Necessary and sufficient conditions for the well (2 + r)e^(−r) to bind

In the continuum in three dimensions, H = −∇² − g v(r) (ħ = 1, mass ½), with v(r) = (2 + r)e^(−r). For angular momenta ℓ = 0, 1, 2, 4, 5, 6 and 12, bound the coupling at which the first bound state appears.

Bounds and their coefficients are rounded outwards (lower bounds down, sufficient couplings up). The table of lower bounds and the errors come from the printed numbers.

With t = ln r and λ = ℓ + ½, a sector binds exactly when some w(t), which stands for √r times the radial function, has ∫(w′² + λ²w²) dt < g∫q w² dt, where q = r²v. Hölder's inequality and the sharp Sobolev inequality on the line then require g^p I(p) ≥ C(2λ)^(2p−1), with I(p) = ∫q^p dt and C = p^p Γ(p)²/((p − 1)^(p−1) Γ(2p)) (Glaser–Martin–Grosse–Thirring). p = 1 is Bargmann's condition.

I(1) = ∫ [(2r + r²)e^(−r)] dr = 2 + 2 = 4, so g ≥ λ/2
I(5/4) = ∫ r^(3/2) (2 + r)^(5/4) e^(−5r/4) dr ≈ 4.36785, so g ≥ 0.79277λ^(6/5)
I(3/2) = ∫ r²(2 + r)^(3/2) e^(−3r/2) dr ≈ 4.88346, so g ≥ 0.88721λ^(4/3)
I(2) = ∫ [(4r³ + 4r⁴ + r⁵)e^(−2r)] dr = 3/2 + 3 + 15/8 = 51/8 = 6.375, so g ≥ 0.91465λ^(3/2)
I(3) = ∫ [(8r⁵ + 12r⁶ + 6r⁷ + r⁸)e^(−3r)] dr = 320/243 + 320/81 + 1120/243 + 4480/2187 = 26080/2187 ≈ 11.9250, so g ≥ 0.84519λ^(5/3)
I(4) = ∫ [(16r⁷ + 32r⁸ + 24r⁹ + 8r¹⁰ + r¹¹)e^(−4r)] dr = 315/256 + 315/64 + 8505/1024 + 14175/2048 + 155925/65536 = 1557045/65536 ≈ 23.7586, so g ≥ 0.77720λ^(7/4)
I(6) = ∫ [(64r¹¹ + 192r¹² + 240r¹³ + 160r¹⁴ + 60r¹⁵ + 12r¹⁶ + r¹⁷)e^(−6r)] dr = 7700/6561 + 15400/2187 + 125125/6561 + 1751750/59049 + 4379375/157464 + 875875/59049 + 14889875/4251528 = 54791275/531441 ≈ 103.099, so g ≥ 0.68900λ^(11/6)
p → ∞ is Hardy's bound. q peaks at r ≈ 2.56, where dq/dr = r(4 + r − r²)e^(−r) vanishes, and q ≤ 2.3103 gives g ≥ 0.43284λ².

The resulting lower bounds on g are:
ℓ | p = 1 | 5/4 | 3/2 | 2 | 3 | 4 | 6 | ∞
0 | 0.250 | 0.345 | 0.3520 | 0.323 | 0.266 | 0.231 | 0.193 | 0.108
1 | 0.750 | 1.28 | 1.52 | 1.680 | 1.661 | 1.58 | 1.44 | 0.973
2 | 1.25 | 2.38 | 3.01 | 3.61 | 3.892 | 3.863 | 3.69 | 2.70
4 | 2.25 | 4.81 | 6.59 | 8.73 | 10.36 | 10.805 | 10.858 | 8.76
5 | 2.75 | 6.13 | 8.61 | 11.7 | 14.4 | 15.35 | 15.687 | 13.0
6 | 3.25 | 7.49 | 10.7 | 15.1 | 19.1 | 20.56 | 21.308 | 18.2
12 | 6.25 | 16.4 | 25.7 | 40.4 | 56.9 | 64.5 | 70.6 | 67.6

As v never rises, the s wave also needs √g ∫√v dr ≥ π/2 (Calogero–Cohn), and ∫√v dr ≈ 3.90022 gives g ≥ 0.162. Martin's s-wave condition is g² ∫v dr ∫r²v dr ≥ 1. Here ∫v dr = 2 + 1 = 3 and ∫r²v dr = 4 + 6 = 10, so g ≥ 0.182.

Any trial w gives a sufficient coupling, the left side's integral over the right's. Calogero's has a kink at r = R, and the Sobolev optimizers are smooth.
ℓ = 0: √min(r/R, R/r) with R = 2.3 gives 1/2.4481, or 0.409. √sech(ln(r/2.2)) gives (3π/8)/3.308895, or 0.35604.
ℓ = 1: min(r/R, R/r)^(3/2) with R = 2.4 gives 3/1.2944, or 2.32. sech(3 ln(r/2.3)/2) gives 4/2.33389, or 1.714.
ℓ = 2: min(r/R, R/r)^(5/2) with R = 2.5 gives 5/0.85526, or 5.85. sech²(5 ln(r/2.4)/4) gives 8/2.04458, or 3.9128.
ℓ = 4: min(r/R, R/r)^(9/2) with R = 2.5 gives 9/0.49969, or 18.1. sech⁵(9 ln(r/2.4)/10) gives (1536/77)/1.822405, or 10.947.
ℓ = 5: min(r/R, R/r)^(11/2) with R = 2.5 gives 11/0.41229, or 26.7. sech⁵(11 ln(r/2.5)/10) gives (512/21)/1.55191, or 15.7103.
ℓ = 6: min(r/R, R/r)^(13/2) with R = 2.6 gives 13/0.35055, or 37.1. sech⁵(13 ln(r/2.5)/10) gives (6656/231)/1.34658, or 21.398.
ℓ = 12: min(r/R, R/r)^(25/2) with R = 2.6 gives 25/0.18408, or 135.9. sech⁸(25 ln(r/2.5)/16) gives (163840/2431)/0.912716, or 73.85.

A validated node count gives the true thresholds, and relative errors are measured from the middle of its interval. The table has them for the better upper bound and for the best finite p above. Its last columns share out the latter's loss, unless that is negligible, between the two inequalities, in the true state (uncertified).
ℓ | between | upper bound's error | p | its error | Hölder's share | Sobolev's
0 | 0.355161 and 0.355162 | 0.25% | 3/2 | 0.89% | 81% | 19%
1 | 1.7020 and 1.7021 | 0.70% | 2 | 1.3% | 66% | 34%
2 | 3.90660 and 3.90661 | 0.16% | 3 | 0.37% | 71% | 29%
4 | 10.9045 and 10.9046 | 0.39% | 6 | 0.43% | 57% | 43%
5 | 15.70052 and 15.70053 | 0.062% | 6 | 0.086% | 71% | 29%
6 | 21.3617 and 21.3618 | 0.17% | 6 | 0.25% | 59% | 41%
12 | 73.505 and 73.506 | 0.47% | 6 | 4.0% | 53% | 47%